Heat-bath dynamics of sequences of 3 letters with forbidden neighbours

Each site of an infinite chain holds one of a, b, c. There may be no string ac, bb, ca or cc. A configuration's weight has a factor 2 for each a and 2 for each b. At rate 1 each site is redrawn given all the others. Bound the generator's gap Δ in equilibrium.

All bounds are rounded outwards (lower ones down, upper ones up). The percentage width comes from the printed bounds, as does the percentage after “at least”, which is rounded down.

Minus the generator is H = Σhᵢ, with projectors hᵢ = 1 − (conditional average over site i). In each context, with a dot for that site, the odds of a:b:c are
1:1:0 in a·a
2:0:1 in b·b
Elsewhere its value is forced.
The moves connect all fillings of 4 or more sites, so only constants are invariant.

On 2 free sites (in parentheses) between fixed ones, the nonzero blocks of H are
a(aa,ab,ba)a: [[2,−1,−1], [−1,1,0], [−1,0,1]]/2, eigenvalues 0, 1/2, 3/2
a(aa,ba,bc)b (and 1 more with this spectrum): [[3,−3,0], [−3,5,−2], [0,−4,4]]/6, characteristic polynomial x(6x² − 12x + 5), eigenvalues 0, (6 − √6)/6, (6 + √6)/6
b(ab,cb)c (and 1 more with this spectrum): [[1,−1], [−2,2]]/3, eigenvalues 0, 1

A short certificate, checked exactly, is M = 0.5{h₁,h₂} + 0.5{h₂,h₃} + {h₁,h₃} + 0.23h₁ + 0.46h₂ + 0.23h₃ ≥ 0, with h² = h. The anticommutators have total weight 1 at each distance up to 2, as in H², and farther terms commute and have products ≥ 0. So the translates of M add up to at most H² − 0.08H, and Δ ≥ 0.08.

The transfer matrix on a, b, c is [[2,2,0], [2,0,1], [0,2,0]]. From (x + 2)(x² − 4x + 2) = 0 its top eigenvalue is 2 + √2, with left vector (1, 0.7071, 0.2071) and right (1, 0.7071, 0.4142). Unrounded, these give P(aa) = 0.3694, P(ab) = 0.2612, P(ba) = 0.2612, P(bc) = 0.0541, P(cb) = 0.0541.

Upper bounds. A test function Σₓe^(ikx)uₓ gives Δ ≤ f/S, its Dirichlet form over its variance, per site. Below, [w] is 1 where the string w occurs and 0 elsewhere. For u = [b] − [c] at k = π, f sums probability × rate × |change|² over one direction of each move that contributes: (c→a) 0.0541 × 2/3 × 1; a(b→a)a 0.216 × 1/2 × 1. S is the Fourier sum of the covariances at all distances, and both come from unrounded values. The best few distinct bounds from each length of string, with k the best multiple of π/2 or π/3 for each u:
u | mean | covariance at distance 0, 1, … | k | S | f | Δ ≤
[a] | 0.631 | 0.233, −0.0283, 0.0351 | π | 0.4459 | 0.1443 | 0.324
[b] | 0.315 | 0.216, −0.0994, 0.0629 | π | 0.715 | 0.108 | 0.152
[a] − [b] | 0.315 | 0.846, −0.252, 0.190 | π | 2.24 | 0.469 | 0.210
[b] − [c] | 0.261 | 0.301, −0.176, 0.103 | π | 1.15 | 0.144 | 0.126
[ab] | 0.261 | 0.193, −0.0682, 0.0214 | π | 0.4459 | 0.1443 | 0.324
[bc] | 0.0541 | 0.0512, −0.00293, 0.00636 | π | 0.0844 | 0.0361 | 0.428
[abc] | 0.0448 | 0.0428, −0.00201, −0.00201 | π | 0.05025 | 0.02581 | 0.514
[bcb] | 0.0541 | 0.0512, −0.00293, 0.00636 | π | 0.0844 | 0.0361 | 0.428
Optimizing u on 2, 3, 4, 5, 6 sites (2, 4, 7, 13, 23 parameters, 0.06 s) gives Δ ≤ 0.1248, 0.12253, 0.12208, 0.12196, 0.12192 at k = π.

Lower bounds. Let εₘ be the least nonzero level of m consecutive terms with the worst fixed boundary. Terms more than 1 apart commute, so their products are ≥ 0, and ‖h‖ ≤ 1. Squaring the block and adding its translates, as Knabe did, then gives Δ ≥ (mεₘ − 1)/(m − 1). Gosset and Mozgunov's weights j(m + 1 − j) on the terms give (275/288)(ε₉ − 3/55) at m = 9. More flexibly, a semidefinite program makes Σᵢⱼhᵢhⱼ/(m − |i − j|) − γΣhᵢ/m + Y⊗1 − 1⊗Y ≥ 0 on the block, where Y acts on the excited states of m − 1 terms, within each class of strings that they connect. Over all translates Y cancels and only distant products are missing, so H² ≥ γH and Δ ≥ γ.
m | largest matrix | εₘ ≥ | that boundary | Knabe | Gosset–Mozgunov | unknowns in Y | γ | seconds
2 | 3 | 1/2 | a…a | none | none | 2 | none | 0.01
3 | 6 | 0.3464 | a…a | 0.0196 | 0.0644 | 11 | 0.0849 | 0.04
4 | 10 | 0.2557 | a…a | 0.0076 | 0.0663 | 44 | 0.0893 | 0.06
5 | 19 | 0.2201 | a…a | 0.0251 | 0.0844 | 159 | 0.1137 | 0.09
6 | 33 | 0.1920 | a…a | 0.0304 | 0.088 | 546 | 0.1196 | 0.2
7 | 61 | 0.1773 | a…a | 0.0401 | 0.0939 | 1829 | 0.12112 | 3
8 | 108 | 0.1654 | a…a | 0.0461 | 0.0961 | 6042 | 0.12164 | 39
9 | 197 | 0.1578 | a…a | 0.0525 | 0.0985 | – | not run | 0.07

What mattered at m = 7. Each version of that inequality is limited by a worst block state (uncertified), whose products at distance 0, 1, … add up to about the best γ, in units of its energy. With Y = 0 it has 4, 13, 21, 24, 21, 13, 4% of its energy on successive terms, whereas Y forces equal shares.
version | % of its energy in the leading contexts | products by distance | γ
Y = 0 | a·a: 81, b·b: 19 | 1.0000, −0.9696, 0.0108, 0.0018, 0.0003, ≈0, ≈0 | 0.0433
no products beyond distance 1 | a·a: 83, b·b: 17 | 1.0000, −0.9195 | 0.0805
full | a·a: 80, b·b: 20 | 1.000, −0.890, 0.009, 0.002, 0.0003, ≈0, ≈0 | 0.12112

So 0.12164 ≤ Δ ≤ 0.12192, a width of 0.23% of the upper bound. The level ε₉ exceeds Δ by at least 29%.